Carrying a lower bound's operators from one geometry to the next: one C–N σ bond and two lone pairs of the molecule CN(F)CO

The molecule C₂H₆FNO (SMILES CN(F)CO, with its heavy atoms numbered from the left). Bond lengths in Å: C1–N 1.44. We keep 6 electrons in 4 atom-centred combinations of RHF/6-31G orbitals, and freeze the other 36. They are 1 = sp(C1→N), 2 = sp(N→C1), 3 = p(F), 4 = sp(N).

Let a_p and b_p remove an up and a down electron from orbital p, and E_pq = a_p†a_q + b_p†b_q. Then H = Σ h_pq E_pq + ½ Σ (pq|rs) (E_pq E_rs − δ_qr E_ps) is defined by these rounded integrals, with h_pq = h_qp and (pq|rs) = (qp|rs) = (rs|pq). Any others are set to zero. That can drop small repulsion integrals, apart from their mean field, which we add to h. With that and the rounding, this H is only a model of the active space. Energies are in millihartree.
h11 = −2193, h22 = −3238, h33 = −2779, h44 = −2981, h12 = −495, h13 = 5, h14 = −82, h23 = 32, h24 = −139, h34 = −60
(11|11) = 756, (11|22) = 515, (11|33) = 248, (11|44) = 367, (22|22) = 962, (22|33) = 334, (22|44) = 660, (33|33) = 910, (33|44) = 316, (44|44) = 768
(12|12) = 14, (14|14) = 8, (24|24) = 58
(11|12) = 22, (11|13) = 3, (11|14) = −32, (11|23) = 3, (11|24) = 18, (22|12) = 15, (22|23) = 9, (22|24) = 31, (33|12) = 2, (33|13) = −2, (33|14) = 2, (33|24) = −9, (33|34) = −6, (44|12) = −7, (44|14) = 26, (44|23) = 3, (44|24) = 34, (44|34) = −3
(12|14) = −3, (12|24) = 3

E₀ is the lowest energy of this finite-basis H for 6 electrons with total spin 0. ⟨H⟩ is linear in the moments γ_pq = ⟨E_pq⟩ and Γ(pq|rs) = ⟨E_pq E_rs⟩ − δ_qr γ_ps, the spin-free one- and two-electron reduced density matrices (RDMs). As H is real, we can take the state to be real, with γ_pq = γ_qp and Γ(pq|rs) = Γ(rs|pq) = Γ(qp|sr). Minimizing ⟨H⟩ over all values of the moments that meet a chosen set of necessary conditions is a semidefinite program, and gives a lower bound (the variational 2-RDM method, or bootstrap).

Our operators are the excitations E_pq, the triplet excitations M_pq = √6 b_p†a_q, the singlet pairs S_pq = b_q a_p + b_p a_q, the triplet pairs T_pq = √6 a_q a_p, the hole pairs S† and T†, and c_p = √2 a_p and c†. The square roots only clear fractions. Averaging a state over all directions of its spin leaves γ and Γ unchanged, so we always do so, for trial states too. Then γ and Γ determine the averages of our operators' products.

The N-representability conditions that we impose are:
- Sum rules, two for the number of electrons and one for the total spin: Σ γ_pp = 6, Σ_r Γ(pq|rr) = 5γ_pq and Σ_r Γ(pr|rq) = −γ_pq.
- Box bounds: 0 ≤ γ_pp ≤ 2, 0 ≤ Γ(pp|qq) ≤ 4, and any other γ is within ±1 and Γ within ±2.
- ⟨A†A⟩ ≥ 0 for each single operator A above.
- The square O†O has ⟨O†O⟩ ≥ 0 for every real combination O of the operators in a chosen basis, so that their moment matrix ⟨A†B⟩ is positive semidefinite. It has a block for each type of operator, and the constant 1 counts as type E. Complete blocks give the P (S, T), Q (S†, T†) and G (E, M) conditions. With only two holes, Q alone would already be exact.

This H is small enough to diagonalize, so we do that first. To make a trial state, we take the main kets of the exact lowest state, and optimize and round their amplitudes. This trial state, which we don't normalize, gives an upper bound. In its kets, pq creates the singlet pair a_p†b_q† + a_q†b_p†, and pp creates a_p†b_p†.
ψ = 200|22 33 44⟩ + 193|12 33 44⟩ + 131|11 33 44⟩ + 9|13 22 44⟩ − 6|11 22 33⟩ − 6|11 23 44⟩ − 5|11 24 33⟩
Its energy is U ≈ −11167.944, and its correlation energy, counted from the determinant of its most occupied natural orbitals, is 14.9. The orbitals hold 0.83, 1.17, 2.00 and 2.00 electrons. By the gap we mean U minus the lower bound, and by a gain or loss a rise or fall of the lower bound. We also solve with complete blocks beforehand, and use that bound and E₀ to judge our progress and decide when to stop.

We start with an empty basis. The bound is then −12411.

At each step we look for single operators or small groups that would rule out the current minimizer, and shortlist them, mainly by cheap estimates that use ψ. We try each candidate by solving again, and keep the one that raises the bound most per operator. Those that we show or work through are picked afterwards: the winner, and a sample that favours large gains and violations. Choices are made before rounding, and ties or very near ties are broken arbitrarily. Gains, losses and computed bounds follow from the rounded gaps, so a very small gain or loss shows as zero. Moments, matrix entries, weights and other diagnostics are each rounded from unrounded values, so they can disagree in the last digits, or show as zero when small. Numbers are computed in floating point unless they are called proved. Proved bounds are rounded outwards, and the windows between them come from the printed numbers, as do percentages. By the minimizer we mean the optimal moments, taken near their analytic centre if they aren't unique.

The dual solution is a certificate: it writes ⟨H⟩ as the bound plus nonnegative terms, such as weighted squares. A term's slack is its value in ψ, so the slacks add up to the gap and show where the bound, or ψ, falls short. In a tight certificate, an operator's square can therefore have a large weight only if the operator nearly annihilates ψ. A certificate's split into squares isn't unique, so squares that we quote in different places can come from different splits. In tables, O combines the new operators, and perhaps some already in the basis, so that its square has a negative average at the minimizer.

Step 1. The gap is 1243. We try 22 candidates, and show 9.
Terms with most slack, taking at most one from each block: 97(2 − Γ(11|14)) has 192; 74(2 − Γ(24|33)) has 150; 58(2 + Γ(24|24)) has 115.
The off-diagonal moments that lower the minimizer's energy most, relative to ψ, are Γ(24|44) = −2 (−0.01 in ψ; coefficient 68 in ⟨H⟩, counting every term with this moment), γ14 = 0.80 (0.01 in ψ; coefficient −164 in ⟨H⟩) and Γ(11|14) = 2 (0.01 in ψ; coefficient −64 in ⟨H⟩).
add | O | ⟨O†O⟩ | in ψ | gain
E11, E14 | E11 − E14 | −3.6 | 2.2 | 151
E24, E42 | E42 + 0.8 E24 | −2.6 | 0.51 | 109
M11, M41 | M41 + 0.8 M11 | −7.7 | 1.0 | 197
M11, M41, M44 | M41 − 0.8 M44 + 0.5 M11 | −19 | 0.4 | 248
M41, M44 | M41 − M44 | −17 | <0.1 | 115
S11, S14 | S11 − 0.9 S14 | −6.4 | 1.1 | 198
S11†, S14† | S11† − S14† | −4.8 | 1.2 | 135
S14†, S22†, S44† | S14† + S44† + 0.9 S22† | −26 | 0.4 | 243
c2†, c3†, c4† | c3† + 0.8 c4† − 0.4 c2† | −2.2 | 0.10 | 197
We keep S11 and S14.

Step 2. The gap is 1045. We try 22 candidates, and show 8.
add | O | ⟨O†O⟩ | in ψ | gain
1, E43 | E43 − 0.6 | −0.84 | 0.36 | 82
M24, M42 | M42 − 0.8 M24 | −7.7 | 1.5 | 109
M31, M33, M34 | M31 + 0.9 M33 + 0.7 M34 | −26 | <0.1 | 55
S12 | S14 − 0.9 S12 | −4.6 | 1.8 | 45
S22 | S11 + S22 | −8.0 | 3.3 | 40
S22, S44 | S11 + S22 + 0.7 S44 | −17 | 5.2 | 155
S22†, S44† | S22† + S44† | −8.0 | 0.47 | 116
c3†, c4† | c3† + c4† | −2.0 | <0.01 | 114
We keep S22 and S44.

Steps 3 to 16, showing only what we keep:
step | gap | add | O | ⟨O†O⟩ | in ψ | gain
3 | 890 | S12 | S14 − 0.9 S12 | −5.3 | 1.8 | 67
4 | 823 | c2†, c3†, c4† | c3† + 0.6 c4† − 0.4 c2† | −1.6 | 0.10 | 176
5 | 647 | c1† | c3† − 0.9 c1† − 0.7 c2† | −1.8 | 0.16 | 131
6 | 516 | S24 | S11 − 0.9 S24 | −6.2 | 1.4 | 93
7 | 423 | T12†, T14† | T12† + T14† | −6.5 | 0 | 71
8 | 352 | S24†, S44† | S24† + S44† | −4.9 | <0.01 | 66
9 | 285.9 | S22† | S22† + S44† | −2.7 | 0.47 | 46.1
10 | 239.8 | S14† | S14† + S44† | −4.2 | <0.01 | 47.9
11 | 191.9 | S12† | S22† + 0.4 S12† | −0.39 | 0.088 | 40.0
12 | 151.9 | S11† | S11† + 0.9 S12† | −1.2 | 0.02 | 37.9
13 | 114.0 | S23† | S23† + S24† | −8.0 | <0.01 | 35.3
14 | 78.7 | S13† | S13† + S14† | −8.0 | <0.01 | 25.2
15 | 53.5 | S34† | S14† + S34† | −8.1 | 0 | 32.4
16 | 21.12 | T24† | T12† + T24† | −8.0 | 0 | 20.98

With 22 operators added, the gap is 0.144. We stop here, and accept this gap against the 0.027 that complete blocks would leave. We try removing each operator in turn, and drop S11, S12, S14, S22, S24 and S44, which add little. The gap is then 0.144.

The sum-of-squares certificate for the conditions that we chose, rounded to rational numbers and verified in exact arithmetic, proves E₀ ≥ −11168.088. These are some of its main squares:
weight | operator | slack
910 | c3† + 0.07 c4† − 0.06 c2† + … | 0.013
708 | S24† + 0.33 S14† + 0.06 S12† + 0.06 S44† + … | <0.0001
429 | S44† + 0.1 S14† + 0.03 S22† + … | 0.0003
416 | S12† + 0.59 S11† + 0.57 S22† + 0.05 S14† + … | <0.0001
To see why c3† and c2† go together, note that c3†|13 22 44⟩ = c2†|12 33 44⟩. These kets have amplitudes 9 and 193 in ψ, so they cancel in c3† − 0.047 c2†. Its square averages to 0.000002 in ψ, against 0.0018 for c3† alone.
Note that S24†|11 24 33⟩ = S12†|12 33 44⟩. These kets have amplitudes −5 and 193 in ψ, so they cancel in S24† + 0.026 S12†. Its square averages to less than 0.0000001 in ψ, against 0.00076 for S24† alone.
Note that S44†|11 22 33⟩ = S22†|11 33 44⟩. These kets have amplitudes −6 and 131 in ψ, so they cancel in S44† + 0.046 S22†. Its square averages to less than 0.000001 in ψ, against 0.0011 for S44† alone.

With the trial state, we have proved −11168.088 ≤ E₀ ≤ −11167.943, a window of 0.145, or 1.0% of ψ's correlation energy. Our earlier diagonalization gave E₀ ≈ −11167.971, so the lower bound is off by 0.117 and the upper by 0.028.

The next geometry: one C–N σ bond and two lone pairs of the molecule CN(F)CO with its C1–N bond stretched to 1.90 Å. We number each geometry's orbitals to match the last as well as we can, by their names, integrals and mean-field density, and carry each operator over by those numbers. H now has these integrals:
h11 = −1848, h22 = −2977, h33 = −2739, h44 = −2949, h12 = −208, h13 = 4, h14 = −90, h23 = 51, h24 = −167, h34 = −44
(11|11) = 656, (11|22) = 389, (11|33) = 219, (11|44) = 300, (22|22) = 830, (22|33) = 331, (22|44) = 625, (33|33) = 912, (33|44) = 314, (44|44) = 789
(12|12) = 10, (14|14) = 3, (24|24) = 58
(11|14) = −14, (11|24) = 29, (22|13) = −2, (22|14) = 2, (22|23) = 7, (22|24) = 48, (33|23) = 6, (33|24) = −7, (33|34) = −6, (44|12) = −16, (44|14) = 16, (44|23) = 3, (44|24) = 20, (44|34) = −2
(12|24) = 4, (14|24) = −5

As before, we first diagonalize H, solve with complete blocks, and make a trial state:
ψ = 50|12 33 44⟩ + 49|22 33 44⟩ + 25|11 33 44⟩ + 5|13 22 44⟩ − 3|11 23 44⟩ − 2|11 22 33⟩ − 2|11 24 33⟩
Its energy is U ≈ −10313.209, and its correlation energy, counted from the determinant of its most occupied natural orbitals, is 28. The orbitals hold 0.78, 1.23, 1.99 and 2.00 electrons.

With the same 16 operators, the bound is −10331.99 and the gap is 18.78. This is what removing some of them would lose, for the last H and for this one:
operator | loss before | loss now
S11† | 220.2 | 146.8
S12† | 176.6 | 152.9
S13† | 165.1 | 156.9
S23† | 178.9 | 153.6
S24† | 157.4 | 222.0
S34† | 46.9 | 39.0
T24† | 20.98 | 11.9
c1† | 16.81 | 0.51
c3† | 246.3 | 203.7
c4† | 126.1 | 92.0

Step 1. The gap is 18.78. We try 22 candidates, and show 7.
Terms with most slack: 6.0(2 + Γ(23|44)) has 11.0; 4.0(2 − Γ(13|22)) has 7.4.
Off the diagonal, the energy is lowered most by Γ(23|44) = −2 (−0.16 in ψ; coefficient 6 in ⟨H⟩), Γ(13|22) = 2 (0.16 in ψ; coefficient −4 in ⟨H⟩) and γ24 = 0.004 (−0.011 in ψ; coefficient −334 in ⟨H⟩).
add | O | ⟨O†O⟩ | in ψ | gain
E32, E44 | E32 + 0.4 E44 | −1.0 | 0.52 | 10.80
M22, M31 | M31 − 0.6 M22 | −1.7 | 0.54 | 7.38
M23, M44 | M44 + 0.6 M23 | −1.4 | 0.84 | 10.39
M31, M44 | M31 + M44 | −3.7 | 0.01 | 7.40
M42, M43 | M42 − M43 | −3.7 | 0.01 | 11.02
T23† | T12† + T23† | −7.4 | 0 | 7.41
T34† | T14† + T34† | −7.4 | 0 | 18.41
We keep T34†, which puts a triplet pair into p(F) and sp(N). Since T34† puts an electron into the nearly full sp(N), it nearly annihilates ψ, and its square averages to about 0 there. The new certificate has T34† in the square of T34† + 0.004 T24† + …, with weight 415, and its cross terms with T34† supply 3.0 of the coefficient 6 of Γ(23|44) in ⟨H⟩.

With 1 operator added, the gap is 0.369. We stop here, and accept this gap against the 0.360 that complete blocks would leave. We try removing each operator in turn, and drop c1†, which adds little. The gap is then 0.369.

The sum-of-squares certificate for the conditions that we chose, rounded to rational numbers and verified in exact arithmetic, proves E₀ ≥ −10313.579. These are some of its main squares:
weight | operator | slack
573 | c3† − 0.11 c2† + 0.08 c4† | 0.104
492 | S24† + 0.22 S14† + 0.11 S22† + 0.1 S12† + … | 0.007
325 | S44† + 0.13 S14† + 0.03 S22† + … | 0.003
221 | S22† + 0.51 S12† − 0.05 S14† + … | 0.002
Note that c3†|13 22 44⟩ = c2†|12 33 44⟩. These kets have amplitudes 5 and 50 in ψ, so they cancel in c3† − 0.1 c2†. Its square averages to 0.000094 in ψ, against 0.0084 for c3† alone.

With the trial state, we have proved −10313.579 ≤ E₀ ≤ −10313.208, a window of 0.371, or 1.3% of ψ's correlation energy. Our earlier diagonalization gave E₀ ≈ −10313.569, so the lower bound is off by 0.010 and the upper by 0.361.

The next geometry: one C–N σ bond and two lone pairs of the molecule CN(F)CO with its C1–N bond stretched to 2.60 Å. The orbitals are now 1 = p(C1→N), 2 = sp(N→C1), 3 = p(F), 4 = sp(N). H now has these integrals:
h11 = −1489, h22 = −2750, h33 = −2684, h44 = −2951, h12 = −63, h13 = −7, h14 = −63, h23 = 67, h24 = −145, h34 = −23
(11|11) = 580, (11|22) = 277, (11|33) = 182, (11|44) = 238, (22|22) = 718, (22|33) = 324, (22|44) = 605, (33|33) = 910, (33|44) = 311, (44|44) = 795
(12|12) = 7, (14|14) = 2, (23|23) = 2, (24|24) = 70
(11|12) = −10, (11|13) = −4, (11|14) = −6, (11|24) = 26, (22|12) = −7, (22|23) = 2, (22|24) = 50, (33|12) = −3, (33|13) = 2, (33|23) = 8, (33|24) = −4, (33|34) = −3, (44|12) = −18, (44|14) = 3, (44|23) = 2
(12|24) = 5, (14|24) = −7

As before, we first diagonalize H, solve with complete blocks, and make a trial state:
ψ = 200|12 33 44⟩ + 152|22 33 44⟩ + 57|11 33 44⟩ + 40|13 22 44⟩ − 19|14 22 33⟩ − 13|11 23 44⟩ − 9|11 22 33⟩ − 9|11 24 33⟩ − 3|11 22 34⟩
Its energy is U ≈ −9790.617. The orbitals hold 0.83, 1.22, 1.97 and 1.99 electrons, each rounded separately.

With the same 16 operators, the bound is −9813.47 and the gap is 22.85. This is what removing some of them would lose, for the last H and for this one:
operator | loss before | loss now
S11† | 347 | 282
S13† | 392 | 328
S14† | 442 | 292
S23† | 219.4 | 178.3
S24† | 474 | 478
S44† | 385 | 345
T12† | 151.4 | 137.7
T14† | 155.4 | 126.0
T24† | 22.90 | 34.9
T34† | 18.92 | 6.91

Step 1. The gap is 22.85. We try 22 candidates, and show 6.
Terms with most slack: 11(2 − Γ(13|44)) has 19; 2.0(2 + Γ(23|23)) has 4.0.
Off the diagonal, the energy is lowered most by γ13 = 1.00 (0.16 in ψ; coefficient −14 in ⟨H⟩), Γ(11|13) = 0.90 (0.05 in ψ; coefficient −8 in ⟨H⟩), Γ(23|23) = −2 (0.00 in ψ; coefficient 2 in ⟨H⟩) and γ24 = 0.0629 (0.0601 in ψ; coefficient −290 in ⟨H⟩).
add | O | ⟨O†O⟩ | in ψ | gain
E31, E44 | E31 − 0.4 E44 | −0.92 | 0.45 | 16.63
M11, M31 | M31 + 0.7 M11 | −2.7 | 0.93 | 18.63
M23, M32 | M32 − 0.8 M23 | −8.0 | 1.6 | 3.73
S11, S13 | S11 − 0.8 S13 | −2.2 | 0.54 | 15.85
S22, S33 | S22 + 0.7 S33 | −2.7 | 2.9 | 2.07
S33† | S22† + S33† | −7.9 | 0.12 | 22.81
We keep S33†, which puts a singlet pair into p(F). Since S33† puts an electron into the nearly full p(F), it nearly annihilates ψ, and its square averages to about 0 there. The new certificate has S33† in the square of S33† − 0.08 S23† + 0.03 S34† + 0.001 S22† + …, with weight 456, and its cross terms with S33† supply all of the coefficient 2 of Γ(23|23) in ⟨H⟩.

With 1 operator added, the gap is 0.036. We stop here, and accept this gap against the 0.036 that complete blocks would leave. We try removing each operator in turn, and drop c2†, c3† and c4†, which add little. The gap is then 0.036.

The sum-of-squares certificate for the conditions that we chose, rounded to rational numbers and verified in exact arithmetic, proves E₀ ≥ −9790.654. These are some of its main squares:
weight | operator | slack
502 | S34† − 0.08 S24† + 0.07 S13† + 0.05 S23† + … | <0.0001
460 | S24† + 0.11 S22† + 0.1 S14† + 0.08 S12† + … | 0.001
456 | S33† − 0.08 S23† + … | 0.032
395 | S23† + 0.14 S13† − 0.1 S22† + … | 0.0004
Note that S24†|11 24 33⟩ = S12†|12 33 44⟩. These kets have amplitudes −9 and 200 in ψ, so they cancel in S24† + 0.045 S12†. Its square averages to 0 in ψ, against 0.0029 for S24† alone.

With the trial state, we have proved −9790.654 ≤ E₀ ≤ −9790.617, a window of 0.037. Our earlier diagonalization gave E₀ ≈ −9790.6536, so the lower bound is off by 0.0004 and the upper by 0.0366.

Here is a summary, with the gap that each H has if we give it the final basis, or complete blocks:
C1–N in Å | gap at first | added | dropped | kept | gap then | with the final basis | with complete blocks
1.44 | 1243 | 22 | 6 | 16 | 0.144 | 0.027 | 0.027
1.9 | 18.78 | 1 | 1 | 16 | 0.369 | 0.360 | 0.360
2.6 | 22.85 | 1 | 3 | 14 | 0.036 | 0.036 | 0.036